Sums of squares for the XY chain in a transverse field

Each site n ∈ ℤ has a spin ½, with Pauli matrices Xₙ, Yₙ, Zₙ, and

H = Σₙ [−XₙXₙ₊₁ − 0.5 (YₙYₙ₊₁ + Zₙ)].

Bound the ground-state energy per site, e, by writing H as a constant plus squares.

Bounds are rounded outwards (lower ones down, upper ones up). Gaps come from the printed numbers.

Term by term, e ≥ −2. Anticommuting terms do better: (−X₁X₂ − 0.5Y₂Y₃ − 0.5Z₂)² = 1.5, so e ≥ −√1.5 ≥ −1.225.

A square A†A has a nonnegative mean, and a Pauli string's lies in [−1, 1]. Write ≃ for equality once summed over translates.
A = 8 + 5Z₂ − 6iX₁Y₂ − 10X₂X₃ + 4iX₂Z₃Y₄ has A†A = 241 + 80Z₂ − 60X₁X₂ − 160X₂X₃ − 80Y₃Y₄ − 120X₁Z₂X₃ − 40Y₂Z₃Y₄ ≃ 241 + 80Z₁ − 220X₁X₂ − 80Y₁Y₂ − 120X₁Z₂X₃ − 40Y₁Z₂Y₃.
B = 11 − 11Z₂ − 9X₁X₂ − 5iY₁X₂ + 8iY₂X₃ − 5Y₂Y₃ has B†B = 437 − 90Z₁ − 242Z₂ − 80Z₃ − 198X₁X₂ − 110Y₁Y₂ − 176X₂X₃ − 110Y₂Y₃ + 144X₁Z₂X₃ + 50Y₁Z₂Y₃ ≃ 437 − 412Z₁ − 374X₁X₂ − 220Y₁Y₂ + 144X₁Z₂X₃ + 50Y₁Z₂Y₃.
The summand of H is then ≃ 0.00187 A†A + 0.00158 B†B − 1.14113 + 0.00136 Z₁ + 0.00232 X₁X₂ − 0.0028 Y₁Y₂ − 0.00312 X₁Z₂X₃ − 0.0042 Y₁Z₂Y₃, so e ≥ −1.15493, after subtracting the sizes of the leftover strings.

Matrix-product states of bond dimension χ give e ≤ −1.1129 (χ = 2) and −1.1136 (χ = 4 to 32). From its unrounded means, the best has ⟨A†A⟩ = 8.7 and ⟨B†B⟩ = 6.65. With their weights these contribute 0.0163 + 0.0105 = 0.0268 to its excess of about 0.0413 over −1.15493, and the leftover strings the rest. The best product state found has −1.0625, which puts the correlation energy at about 0.0511. Gaps to −1.1136 below are fractions of that.

A semidefinite program finds the best squares built from all strings, of limited length, in a window of sites, with leftover terms of H bounded by their size:

most factors | most sites spanned | window | strings | e ≥ | gap | time
1 | 1 | 4 | 13 | −1.50001 | 756% | 0.02 s
1 | 1 | 12 | 37 | −1.50001 | 756% | 0.02 s
2 | 2 | 4 | 40 | −1.140 | 52% | 0.03 s
2 | 2 | 10 | 112 | −1.132 | 36% | 0.1 s
2 | 3 | 6 | 100 | −1.129 | 30% | 0.1 s
3 | 3 | 4 | 112 | −1.140 | 52% | 0.09 s
3 | 3 | 6 | 208 | −1.1217 | 16% | 0.8 s
2 | 3 | 10 | 184 | −1.1229 | 18% | 0.7 s
3 | 3 | 8 | 304 | −1.1177 | 8.0% | 5 s
3 | 4 | 6 | 397 | −1.1217 | 16% | 3 s

So −1.1177 ≤ e ≤ −1.1136. The lower bound comes from the row (3, 3, 8), by a separate certificate that is not printed.

uncertified mean | best row's optimum | trial state
XₙXₙ₊₁ | 0.883 | 0.894
YₙYₙ₊₁ | 0.263 | 0.236
Zₙ | 0.207 | 0.202
XₙZₙ₊₁Xₙ₊₂ | 0.254 | 0.255
YₙZₙ₊₁Yₙ₊₂ | 0.095 | 0.055